Effective mass along ∇y from the ground state's density, in a base-centred orthorhombic lattice with space group Cmme

In the infinite continuum, H = −∇² + (∇²√ρ)/√ρ has ground state √ρ, where

ρ = 1 − 0.7 C₁ − 0.5 C₂
C₁ = cos x sin y sin z
C₂ = cos 2x cos z

The coordinates are the phases of the reciprocal basis vectors, in which ∇² = ∂x² + 1.5∂y² + 2∂z². For small k along ∇y the lowest band is φ|k|². Bound φ = m/m*, which is also a mean-field condensate's superfluid fraction at this density.

Bounds are rounded outwards (lower ones down, upper ones up). Percentages come from the printed numbers.

For periodic u, the state √ρ exp(iκ(y + u)) has energy κ²J, where J = ⟨ρ|∇(y + u)|²⟩ is a mean over the cell. The best u is exact to order κ², so φ = min J/1.5. Subdividing the cell proves 0.13 ≤ ρ ≤ 1.87, so φ ≥ 0.13. By Cauchy–Schwarz, any conserved current also gives a lower bound. A uniform one gives φ ≥ 1/⟨1/ρ⟩ ≥ 0.84, and straight streamlines (Leggett) the mean of each line's harmonic mean, φ ≥ 0.92. At fixed y, ρ averages to 1, so no u(y) improves on φ ≤ 1.

Any u has a residual r = ∇·ρ∇(y + u), and correcting it would lower J by exactly ⟨r (−∇·ρ∇)⁻¹ r⟩. Replacing ρ there by its extremes puts the minimum between J − R/0.13 and J − R/1.87, where R = ⟨r (−∇²)⁻¹ r⟩. These seven waves are needed, with −∇²f = tf:

wave | t | mean square
f₁ = cos x cos y sin z | 4.5 | 1/8
f₂ = sin 2y | 6 | 1/2
f₃ = cos 2x sin 2y | 10 | 1/4
f₄ = cos x cos y sin 2z | 10.5 | 1/8
f₅ = sin 2y cos 2z | 14 | 1/4
f₆ = cos 2x sin 2y cos 2z | 18 | 1/8
f₇ = cos 3x cos y sin 2z | 18.5 | 1/8

∇y·∇C₁ = 1.5 f₁ and ∇y·∇C₂ = 0. So u = 0 has r = −1.05 f₁ and R = 1.05²×(1/8)/4.5 ≈ 0.030625, giving 0.842 ≤ φ ≤ 0.990, which gains nothing from below. Next vary u in f₁.

−∇·(C₁∇f₁) = (3/8) f₂ + (5/8) f₃ − (7/8) f₅ − (9/8) f₆
−∇·(C₂∇f₁) = (9/8) f₄ + (17/8) f₇

With coefficient c₁, J = 1.5 + 0.2625 c₁ + 0.5625 c₁². Near its minimum, u = −0.23 f₁ has J ≈ 1.46938 and
r = −0.015 f₁ − 0.060375 f₂ − 0.100625 f₃ − 0.129375 f₄ + 0.140875 f₅ + 0.181125 f₆ − 0.244375 f₇.
Then R ≈ 0.00175 (its largest parts being 23% from f₇, 20% from f₅ and 17% from f₂), so 0.9706 ≤ φ ≤ 0.9790. The best u has the symmetry of ∇y·∇ρ, and all such waves up to a cutoff give:

symmetrized waves in u | J/1.5 ≤ | φ ≥ | φ ≤ | width/(1 − φ) | time
1 with t ≤ 4.5 | 0.9796 | 0.9703 | 0.9790 | 40% | 0.7 ms
3 with t ≤ 8 | 0.9794 | 0.9715 | 0.9789 | 34% | 0.6 ms
7 with t ≤ 12.5 | 0.9791 | 0.9733 | 0.9787 | 25% | 0.8 ms
17 with t ≤ 24 | 0.97822 | 0.97760 | 0.97818 | 2.6% | 0.7 ms
41 with t ≤ 42 | 0.97813 | 0.97801 | 0.97812 | 0.50% | 1 ms
92 with t ≤ 72 | 0.978108 | 0.978092 | 0.978107 | 0.069% | 1 ms
207 with t ≤ 124.5 | 0.97810427 | 0.97810356 | 0.97810422 | 0.0030% | 3 ms

So 1.02238593 ≤ m*/m ≤ 1.02238663. Second order in ρ − 1 gives 1 − 0.030625/1.5, which is provably too high, by about 6.8% of 1 − φ. Along ∇x, φ lies in [0.9404, 0.9405], so that direction is heavier. Along ∇z, φ lies in [0.9478, 0.9479], so that direction is heavier.

Changing the modulation gives:

ρ | second order | certified φ
1 − 0.35 C₁ − 0.25 C₂ | 0.9949 | [0.9948, 0.9949]
1 − 0.5 C₂ | 1 | 1
1 − 0.7 C₁ | 0.9796 | [0.9786, 0.9787]